Choosing moments to bound the energy of a C₁₂H₁₀ non-Kekulé diradical with one square and one hexagon in the Pariser–Parr–Pople model

The molecule is C₁₂H₁₀, with the SMILES [CH2]C1=Cc2c1ccc([CH2])c2C=C. Its 12 carbons, numbered in that order, have one π orbital each, and the 13 bonds are 1–2–…–9, 10–11–12, 2–5, 4–10 and 8–10. The Hamiltonian is H = −t Σ hᵢⱼ + U Σ nᵢ↑nᵢ↓ + Σ Vᵢⱼ(nᵢ − 1)(nⱼ − 1), where hᵢⱼ = Σσ (c†ᵢσ cⱼσ + h.c.) hops along a bond. Here t = 2.4 eV and U = 11.13 eV. The geometry is idealized as flat, with bonds of 1.4 Å, regular rings, radial bonds from the rings and 120° angles in the chains; 8–10–11–12 is trans. The last sum has each pair of atoms once. At r Å apart, Vᵢⱼ is the Mataga–Nishimoto form U/(1 + Ur/14.4) rounded to 0.01 eV, which at the shortest distances gives 5.35 eV at 1.40 Å, 4.40 eV at 1.98 Å and 3.87 eV at 2.425 Å.

E₀ is the lowest energy of this finite lattice model with 12 π electrons. Which of 10 families of constraints raise a lower bound on it most?

Bounds are rounded outwards (lower ones down, upper ones up), and in the table of candidates, shares between 1.5% and 2% are rounded down. Unless stated otherwise, gaps and percentages come from the printed numbers.

The Hückel levels are ±5.972, ±4.435, ±3.394, ±2.157, ±1.837 and 0 (twice) eV, so 12 free electrons leave an open shell, with two in the two orbitals at 0 eV, at a total of −35.59 eV. With the interaction, the best determinant found, with Sᶻ = 1, gives E₀ ≤ −19.804 eV, and a Lanczos vector of spin 1 over 853,776 determinants gives E₀ ≤ −21.809 eV. Their difference, 2.005 eV, serves as the correlation energy.

A ground state makes the matrix ⟨A†B⟩ positive semidefinite for A, B in any list of operators, and has ⟨A†(Σnᵢ − 12)⟩ = 0, so the least ⟨H⟩ under these conditions is a lower bound. The first list has 1, cᵢσ, nᵢ, nᵢ↑nᵢ↓, cᵢ↑cᵢ↓, the spins Sᵢ and their adjoints. Averaging over spin rotations and particle–hole conjugation leaves 311 unknown moments, and the bound is −35.590 eV, which up to rounding is no better than dropping the interaction. No state has the optimal moments found. They make atom 2 empty, single and double with probabilities p₀ = 0.000, p₁ = 1.000 and p₂ = 0.000, for which Cauchy–Schwarz limits √(⟨h₁₂⟩² + ⟨h₂₃⟩² + ⟨h₂₅⟩²) to √(8p₁)(√p₀ + √p₂) = 0.00, yet they have √(1.605² + 0.913² + 0.649²) = 1.96.

At atom 2 the equations of motion are
  [c₂↑, H] = −2.4c₁↑ − 2.4c₃↑ − 2.4c₅↑ + 11.13n₂↓c₂↑ + φc₂↑,
  [n₂↓c₂↑, H] = 11.13n₂↓c₂↑ + φn₂↓c₂↑ − 2.4(n₂↓c₁↑ − S⁻₂c₁↓ + c†₁↓c₂↑c₂↓) − 2.4(n₂↓c₃↑ − S⁻₂c₃↓ + c†₃↓c₂↑c₂↓) − 2.4(n₂↓c₅↑ − S⁻₂c₅↓ + c†₅↓c₂↑c₂↓),
where φ = 5.35(n₁ − 1) + 5.35(n₃ − 1) + 5.35(n₅ − 1) + 4.4(n₄ − 1) + … is the potential of the other atoms.
They suggest some of these 10 candidates, each taken together with adjoints, spin-rotated images and i ↔ j:
- Hubbard operators: nᵢ↓cᵢ↑ on the 12 atoms
- hops: Σσ c†ᵢσ cⱼσ on the 13 bonds
- triplet pairs: cᵢ↑cⱼ↑ on the 13 bonds
- spin-dressed electrons: Sᶻᵢcⱼ↑ + S⁻ᵢcⱼ↓ on the 13 bonds
- pair-dressed holes: c†ⱼ↓cᵢ↑cᵢ↓ on the 13 bonds
- spin-3/2 operators: S⁺ᵢcⱼ↓ on the 13 bonds
- spin-dressed Hubbard operators: Sᶻᵢ(nⱼ↓ − ½)cⱼ↑ + S⁻ᵢ(nⱼ↑ − ½)cⱼ↓ on the 13 bonds
- distant spin dressings: Sᶻᵢcₖ↑ + S⁻ᵢcₖ↓ on the 17 pairs i, k two bonds apart
- distant pairs: cᵢσ cₖσ′ on the 17 pairs i, k two bonds apart
- two-site density matrices: ρ ⪰ 0 on the 13 bonds

Each round tries every candidate left. The table gives the share of the remaining gap that it closes, and the best is kept. A row ends when its family is kept, and too large means over 3500 moments. We stop after six rounds. Figures for sets whose bounds aren't printed use unrounded values.

candidate | round 1 | round 2 | round 3 | round 4 | round 5 | round 6
Hubbard operators | 70%
hops | 42% | 16% | 33%
triplet pairs | 0% | 0% | 0% | 3% | 0.1% | 0%
spin-dressed electrons | 0% | 27%
pair-dressed holes | 40% | 3% | 1% | 27%
spin-3/2 operators | 0% | 0% | 3% | 6% | 13% | 0%
spin-dressed Hubbard operators | 0% | 7% | 1.9% | 4% | 5% | too large
distant spin dressings | 0% | 17% | 8% | 14% | 27%
distant pairs | 0% | 0% | 1% | 16% | 13% | 0.4%
two-site density matrices | 29% | 4% | 16% | 20% | 1% | 2%

round | added | moments | largest block | seconds for the kept set | E₀ ≥ | gap/correlation energy
1 | Hubbard operators | 408 | 24 | 0.05 | −25.945 | 206%
2 | spin-dressed electrons | 805 | 50 | 0.2 | −24.835 | 151%
3 | hops | 1091 | 50 | 0.6 | −23.847 | 102%
4 | pair-dressed holes | 1705 | 76 | 1.5 | −23.298 | 74%
5 | distant spin dressings | 2895 | 110 | 5.9 | −22.897 | 54%
6 | two-site density matrices | 2895 | 110 | 9.1 | −22.871 | 53%

The spin-dressed electrons work together with the Hubbard operators: they raise the bound by under 0.001 eV in round 1, but by 1.110 eV in round 2. Once the Hubbard operators are in, the gain from hops falls from 5.850 eV to 0.681 eV. Leaving one family out of the final set multiplies its gap by 1.55 (Hubbard operators), 1.97 (spin-dressed electrons), 2.1 (hops), 1.14 (pair-dressed holes), 1.39 (distant spin dressings) and 1.02 (two-site density matrices).

Here are some uncertified moments of the optima found, beside the trial state's. Spin correlations are left out where the energy needn't fix them yet.

moment | round 1 | round 2 | round 6 | trial state
⟨n₁↑n₁↓⟩ | 0.091 | 0.106 | 0.104 | 0.110
⟨n₂↑n₂↓⟩ | 0.159 | 0.167 | 0.164 | 0.160
⟨n₃↑n₃↓⟩ | 0.094 | 0.116 | 0.115 | 0.109
⟨n₄↑n₄↓⟩ | 0.154 | 0.173 | 0.167 | 0.169
⟨n₅↑n₅↓⟩ | 0.145 | 0.165 | 0.157 | 0.155
⟨n₆↑n₆↓⟩ | 0.153 | 0.166 | 0.152 | 0.157
⟨n₇↑n₇↓⟩ | 0.130 | 0.149 | 0.140 | 0.145
⟨h₁₂⟩ | 1.373 | 1.368 | 1.340 | 1.433
⟨h₂₃⟩ | 0.919 | 0.892 | 0.870 | 0.781
⟨h₂₅⟩ | 0.695 | 0.684 | 0.718 | 0.591
⟨h₃₄⟩ | 0.965 | 0.933 | 0.913 | 0.918
⟨h₄₅⟩ | 0.866 | 0.891 | 0.868 | 0.860
⟨h₄,₁₀⟩ | 1.054 | 1.086 | 1.063 | 1.040
⟨h₅₆⟩ | 1.207 | 1.218 | 1.141 | 1.151
⟨S₁·S₂⟩ | – | −0.377 | −0.370 | −0.414
⟨S₂·S₃⟩ | – | −0.197 | −0.156 | −0.151
⟨S₂·S₅⟩ | – | −0.116 | −0.099 | −0.083
⟨S₃·S₄⟩ | – | −0.187 | −0.185 | −0.201
⟨S₄·S₅⟩ | – | −0.147 | −0.150 | −0.154
⟨S₄·S₁₀⟩ | – | −0.213 | −0.224 | −0.209

With the multipliers checked in interval arithmetic, the families kept give −22.871 ≤ E₀ ≤ −21.809 eV. For the plain Hubbard model on the same graph, in units of t, here is the bracket with the first list and Hubbard operators, and the share of it that one more family closes.

model | Hubbard, U = 1t | Hubbard, U = 2t | Hubbard, U = 4t
E₀ ≤ | −12.215 | −10.051 | −6.972
E₀ ≥ | −12.580 | −10.790 | −8.238
hops | 0% | 0% | 0%
triplet pairs | 0% | 0% | 0%
spin-dressed electrons | 60% | 59% | 55%
pair-dressed holes | 9% | 7% | 6%
spin-3/2 operators | 0% | 0% | 0%
spin-dressed Hubbard operators | 13% | 18% | 25%
distant spin dressings | 42% | 36% | 30%
distant pairs | 0% | 0% | 0%
two-site density matrices | 0% | 0% | 0%